Consistent marginals for a spin-½ Heisenberg strip with three sites, one triangle and one pendant spin per cell

Each cell n ∈ ℤ has spins aₙ, bₙ and cₙ of length ½ (ħ = 1), and

H = Σₙ [2 (aₙ·bₙ + aₙ·aₙ₊₁) + aₙ·cₙ + cₙ·aₙ₊₁].

Bound the ground-state energy per cell, e, by requiring a cluster's density matrix to look translation invariant.

Gaps and percentages come from the printed, rounded numbers, unless stated otherwise.

On the consecutive sites b₁, c₁, a₂, b₂, c₂, a₃ (written b₁…a₃), sharing each term equally among its copies gives

K = 2 (a₂·b₂ + a₂·a₃) + a₂·c₂ + (1/2) (c₁·a₂ + c₂·a₃),

whose translates add up to H. The sectors of K begin at −2.076 for total spin 0 (5 multiplets), −2.1252 for 1 (9), −2.1252 for 2 (5) and 1.5 for 3 (1). The lowest is a root of 32λ⁴ − 104λ² + 80λ − 13. So e ≥ −2.1252 (bounds are verified and rounded outwards). Averaged over translations, the true state has the same reduced density matrix (marginal) on b₁c₁a₂ and b₂c₂a₃, and minimizing ⟨K⟩ under that condition raises the bound to −2.0534. To see what matters, each row below requires one more operator to have the same mean on all its copies in the cluster. Each was picked for its gain and simplicity, from up to 13 tried at that step.

operator | copies' means in the previous optimal density matrix | e ≥ | part of the full gain so far | lost if only this row is dropped (from unrounded values)
cₙ·aₙ₊₁ | −0.18, 0.22 | −2.1018 | 33% | 11%
bₙ·aₙ₊₁ | 0.04, 0.24 | −2.0897 | 49% | 67%
bₙ·cₙ | −0.37, 0.04 | −2.0534 | 100% | 51%

The multipliers of these conditions add terms that cancel between translates. Rounded, they give the certificate

K′ = 2 a₂·b₂ + a₂·c₂ + 0.63 c₁·a₂ + 0.37 c₂·a₃ + 2 a₂·a₃ − 1.39 b₁·a₂ + 1.39 b₂·a₃ − 0.37 b₁·c₁ + 0.37 b₂·c₂.

The sectors of K′ begin at −2.02 for total spin 0, −2.0534 for 1, −1.767 for 2 and 1.5 for 3. So e ≥ −2.0534.

On a₁…a₃, equal shares give −2.101, and equal marginals on a₁…a₂ and a₂…a₃ give −1.887.

operator | copies' means in the previous optimal density matrix | e ≥ | part of the full gain so far | lost if only this row is dropped (from unrounded values)
cₙ·aₙ₊₁ | −0.12, −0.68 | −1.999 | 48% | 19%
aₙ·bₙ | −0.71, −0.50 | −1.919 | 85% | 42%
aₙ·cₙ | −0.28, −0.06 | −1.895 | 96% | 9%
(aₙ·cₙ)(bₙ·aₙ₊₁) | 0.035, 0.016 | −1.891 | 98% | 2%

Rounded, the multipliers of these conditions give

K″ = 0.25 a₁·b₁ + 1.75 a₂·b₂ + 0.25 a₁·c₁ + 0.75 a₂·c₂ + 0.75 c₁·a₂ + 0.25 c₂·a₃ + a₁·a₂ + a₂·a₃ + 0.25 (a₁·c₁)(b₁·a₂) − 0.25 (a₂·c₂)(b₂·a₃).

The sectors of K″ begin at −1.903 for total spin ½, −1.900 for 3/2, −1.728 for 5/2 and 1.5 for 7/2. So e ≥ −1.903. The last row's −1.891 uses the multipliers before rounding, and the full −1.887 uses all the conditions, in separate certificates.

Matrix-product states of bond dimension χ give e ≤ −1.717 (χ = 2), −1.835 (χ = 4), −1.841 (χ = 8) and −1.842 (χ = 16 to 32). The best product state found has −1.063, so the correlation energy is about 0.779. The table's three lower bounds impose no condition, equal means for the terms of H, and equal marginals. The gap from the third to −1.842 is given relative to the correlation energy.

best cluster tried of each length | states | no condition | terms of H | marginals | gap | time
a₁…a₂ | 16 | −2.367 | −2.367 | −2.367 | 67% | 0.04 s
a₁…b₂ | 32 | −2.089 | −2.089 | −2.089 | 32% | 0.06 s
b₁…a₃ | 64 | −2.1252 | −2.1018 | −2.0534 | 27% | 0.05 s
a₁…a₃ | 128 | −2.101 | −1.894 | −1.887 | 5.8% | 0.1 s
c₁…a₄ | 256 | −2.015 | −1.894 | −1.881 | 5.0% | 0.08 s
b₁…a₄ | 512 | −2.015 | −1.894 | −1.864 | 2.8% | 0.1 s
a₁…a₄ | 1024 | −2.016 | −1.868 | −1.857 | 1.9% | 0.5 s
a₁…b₄ | 2048 | −1.923 | −1.864 | −1.856 | 1.8% | 1 s
a₁…c₄ | 4096 | −1.947 | −1.864 | −1.856 | 1.8% | 8 s

Hence −1.856 ≤ e ≤ −1.842. The lower bound comes from the marginals on a₁…b₄, by a separate certificate that is not printed. On a₁…c₄, operators outside H close 36% of the gap left at −1.864.

uncertified mean | optimum on 6 spins | on 12 | trial state
aₙ·bₙ | −0.515 | −0.614 | −0.625
aₙ·cₙ | −0.061 | −0.128 | −0.131
cₙ·aₙ₊₁ | −0.064 | −0.128 | −0.131
aₙ·aₙ₊₁ | −0.449 | −0.186 | −0.165
bₙ·aₙ₊₁ | 0.232 | 0.141 | 0.123
bₙ·cₙ | 0.037 | 0.107 | 0.114

The optimum has entropy 1.65 bits on b₁…a₃ but 2.64 on b₁c₁a₂, a drop that no translation-invariant state can have. On a₁…c₄ the drop is 1.7 bits.

With coefficient g on O = aₙ·bₙ + aₙ·aₙ₊₁, equal marginals within a₁…a₄ and freshly optimized trial states with χ ≤ 16 give:

g | e ≥ | e ≤ | product state | gap | ⟨O⟩ at the optimum | in the trial state
0.5 | −0.9196 | −0.9180 | −0.5000 | 0.38% | −0.226 | −0.241
1 | −1.12864 | −1.12790 | −0.62500 | 0.15% | −0.579 | −0.574
2 | −1.857 | −1.842 | −1.063 | 1.9% | −0.801 | −0.790
3 | −2.681 | −2.656 | −1.542 | 2.2% | −0.838 | −0.831
4 | −3.526 | −3.495 | −2.031 | 2.1% | −0.851 | −0.844